A strict-correlation bound on the ground state of two electrons hopping on 6 sites in a row

A finite lattice model has two spin-polarized electrons, at most one per site. The sites are at A 0, B 1, C 2, D 3, E 4, F 5. The softened Coulomb pair energy 200/√(r² + 2) is rounded to w = 115, 82, 60, 47, 38 at distances r = 1, 2, 3, 4, 5. An attraction −w to D (−160 on the site itself) gives the rounded site energies v = A −60, B −82, C −115, D −160, E −115, F −82. With n_i counting the particles on site i, the Hamiltonian is Ĥ = T + Σ v_i n_i + W, where W is the total repulsion and T hops with amplitude −t = −15 along the bonds AB, BC, CD, DE, EF. E₀ is its lowest eigenvalue.

Bounds are rounded outwards (lower ones down, upper ones up). Gaps come from the printed numbers.

The pair energies are
    B   C   D   E   F
A 115  82  60  47  38
B     115  82  60  47
C         115  82  60
D             115  82
E                 115

Upper bounds. Without hopping, a best configuration (list of occupied sites) is AD, with repulsion 60 and site energy −220, so E₀ ≤ −160. A trial vector from diagonalizing 15 states gives E₀ ≤ −193.25, with ⟨n⟩ = A 0.14, B 0.37, C 0.37, D 0.66, E 0.36, F 0.11 (rounding makes them total 2.01). Gaps are relative to the 33.25 that hopping gains.

Lower bounds. For any potential u, Ĥ = (T + Σ (v_i + u_i) n_i) + (W − Σ u_i n_i). The first part describes free fermions, and is at least the sum of its lowest filled levels, which are rounded down here. The second is classical, and is at least its minimum over the 15 configurations.
1. Take u = 0. The filled levels sum to −168.80 − 121.07 = −289.87. The classical minimum is 38, at AF. So E₀ ≥ −251.87 (gap 176%).
2. Take u = −v, which leaves bare hopping. The filled levels sum to −27.03 − 18.71 = −45.74. The classical minimum is 60 − 220 = −160, at AD (tied with BD, CD, DE and DF). So E₀ ≥ −205.74 (gap 38%).
3. Take the mean field of the trial occupations, Σ_{j≠i} w_ij ⟨n_j⟩, rounded and shifted: u = (2, 8, 34, 0, 16, 8). The filled levels sum to −166.20 − 103.55 = −269.75. The classical minimum is 60 − 42 = 18, at CF. So E₀ ≥ −251.75 (gap 176%).
4. Maximize over u, which is Kohn–Sham theory with the strictly correlated functional, and round: u = (0, 22, 49, 73, 46, 22). The filled levels sum to −102.42 − 82.11 = −184.53. The classical minimum is 60 − 73 = −13, at AD (tied with BD, CE and DF). So E₀ ≥ −197.53 (gap 13%).

Before u is rounded, mixtures of the free ground states and of the classical minima share one density, A 0.16, B 0.36, C 0.37, D 0.63, E 0.37, F 0.11 (uncertified). The determinant of the filled levels is itself a trial state, with energy at most −191.7. The gap of 4.28 has two sources: the trial vector lies 0.86 above step 4's sum of levels and 3.42 above its classical minimum. Eight of the vector's likeliest configurations are
configuration | repulsion W | Σu | W − Σu above its minimum | probability
BD | 82 | 95 | 0 | 0.255
CD | 115 | 122 | 6 | 0.165
CE | 82 | 95 | 0 | 0.157
AD | 60 | 73 | 0 | 0.106
BE | 60 | 68 | 5 | 0.097
DE | 115 | 119 | 9 | 0.080
DF | 82 | 95 | 0 | 0.053
CF | 60 | 71 | 2 | 0.038

Changing the hopping, with u optimized anew and each gap relative to that hopping's gain:
t | E₀ ≥, with u = 0 | E₀ ≥, best u | E₀ ≤ | gap
2 | −237.3 | −163.401 | −163.084 | 10%
8 | −241.6 | −178.16 | −175.38 | 18%
15 | −251.9 | −197.53 | −193.25 | 13%
20 | −261.6 | −211.58 | −207.03 | 9.7%
80 | −424.7 | −390.78 | −385.19 | 2.5%
200 | −785.3 | −755.86 | −749.70 | 1.0%